Stark shift of singlet HSiBr at 300 kV/cm

Treat singlet HSiBr as a rigid rotor with principal axes a, b and c, ignoring nuclear spin. Its calculated dipole (B3LYP/def2-TZVPPD) is 1.15 D along the a axis and 0.18 D along the b axis. With no angular momentum about the field, a state is a function of the field's direction n = (x, y, z) in the frame (a, b, c). In GHz, with its rounded rotational constants, a coupling of 0.5034 per D·kV/cm and L = −i n×∇ on the unit sphere,

H = 226 L_x² + 4.618 L_y² + 4.525 L_z² − 174x − 27y.

Bound its lowest eigenvalue E, and how well 300 kV/cm orients the dipole. All claims are about this model, not about experiment.

Bounds, including derived ones and any figure marked "at least", are rounded outwards (lower ones down, upper ones up), and the field term's minimum is rounded down. Gaps and percentages come from the printed bounds.

The field term alone gives E ≥ −176.083. To use the kinetic energy, take Barta's bound E ≥ min Hψ/ψ with ψ = exp(k·n). The linear part of this local energy is (9.143k_x − 174)x + (230.525k_y − 27)y, when k_z = 0, and the rest is −226(n×k)_x² − 4.618(n×k)_y² − 4.525(n×k)_z². Cancelling the linear part, with k ≈ (19, 0.117, 0), proves E ≥ −1676, worse than before. The better choice k = (4.03, 0.1, 0) has

Hψ/ψ ≈ −137.154x − 3.948y − 0.045x² + 3.647xy − 73.49y² − 77.26z².

Add 77.27(x² + y² + z² − 1), which is zero, and complete the squares:

77.22(x + 0.02361y − 0.888)² + 3.737(y − 0.09483)² + 0.009524z² − 138.201.

Done in exact fractions, this gives E ≥ −138.21.

From above, k = (4.34, 0.1, 0) has |⟨n⟩| = coth 2|k| − 1/(2|k|) = 0.88482325, with |k| = 4.3411519, and energy (0.88482325/4.3411519)(4.5715·4.34² + 115.2625·0.1² − 174·4.34 − 27·0.1). Hence E ≤ −136.683.

For a convergent ladder, keep the spherical harmonics up to J, and within the rest replace the field term by its minimum, about −176.083. That lowers H and leaves only shell J + 1 coupled; higher shells lie above 4.525(J + 2)(J + 3) − 176.083. At J = 0 the coupled levels solve E = −174²/[3(−166.9 − E)] − 27²/[3(54.4 − E)], the rest of shell 1 lies at 54.5, and the bound is the least of all these.

J | lower | Ritz (upper) | gap/|E| | time
0 | −215 | 0 | 157% | 5 ms
1 | −200 | −96 | 76% | 4 ms
2 | −177 | −125 | 38% | 5 ms
3 | −151 | −134 | 12% | 6 ms
4 | −137.9 | −136.2 | 1.2% | 8 ms
5 | −136.78 | −136.67 | 0.080% | 10 ms
6 | −136.7232 | −136.7176 | 0.0041% | 10 ms
7 | −136.72078 | −136.72055 | 0.00017% | 10 ms
8 | −136.72070 | −136.72068 | 1.5×10⁻⁵% | 20 ms

So the exponentials miss E by 1.1% from below and 0.028% from above, and the ladder passes them at J = 4 and J = 6. Second-order perturbation theory, −(174²/9.143 + 27²/230.525)/3 = −1105, is too low by at least 960. Harmonic libration about the field, with quanta 39.92 and 58.82, gives half their sum less 176.083, or −126.7, too high by at least 10. Taken alone, the dipole along a gives [−136.44, −136.43] and the dipole along b gives [−1.0580, −1.0579]; their sum is too low by at least 0.76.

E is concave in the field, and its slope against the relative field is −√(174² + 27²)⟨cos⟩, for the angle between dipole and field. At 297 and 303 kV/cm it is at least −135.1766 and −138.2659, against at most −136.7206 midway. So (−135.1766 + 136.7206)/0.01 ≤ √(174² + 27²)⟨cos⟩ ≤ (−136.7206 + 138.2659)/0.01, and for singlet HSiBr ⟨cos⟩ lies in [0.87686, 0.87761]. The last Ritz state has ⟨n⟩ = (0.884, 0.021, 0), uncertified, for a dipole along (0.988, 0.153, 0). The next eigenvalue of this H, 9.143 above E without a field, lies in [−62.36322, −62.36222] by the last row's matrices, which is 74.3574 to 74.3585 above it.

Gaps and ratios use the printed bounds unless stated. Intermediate decimals and uncertified values are each rounded from full precision. The comparisons with E use the table's best bounds, which are tighter than the worked exponentials'.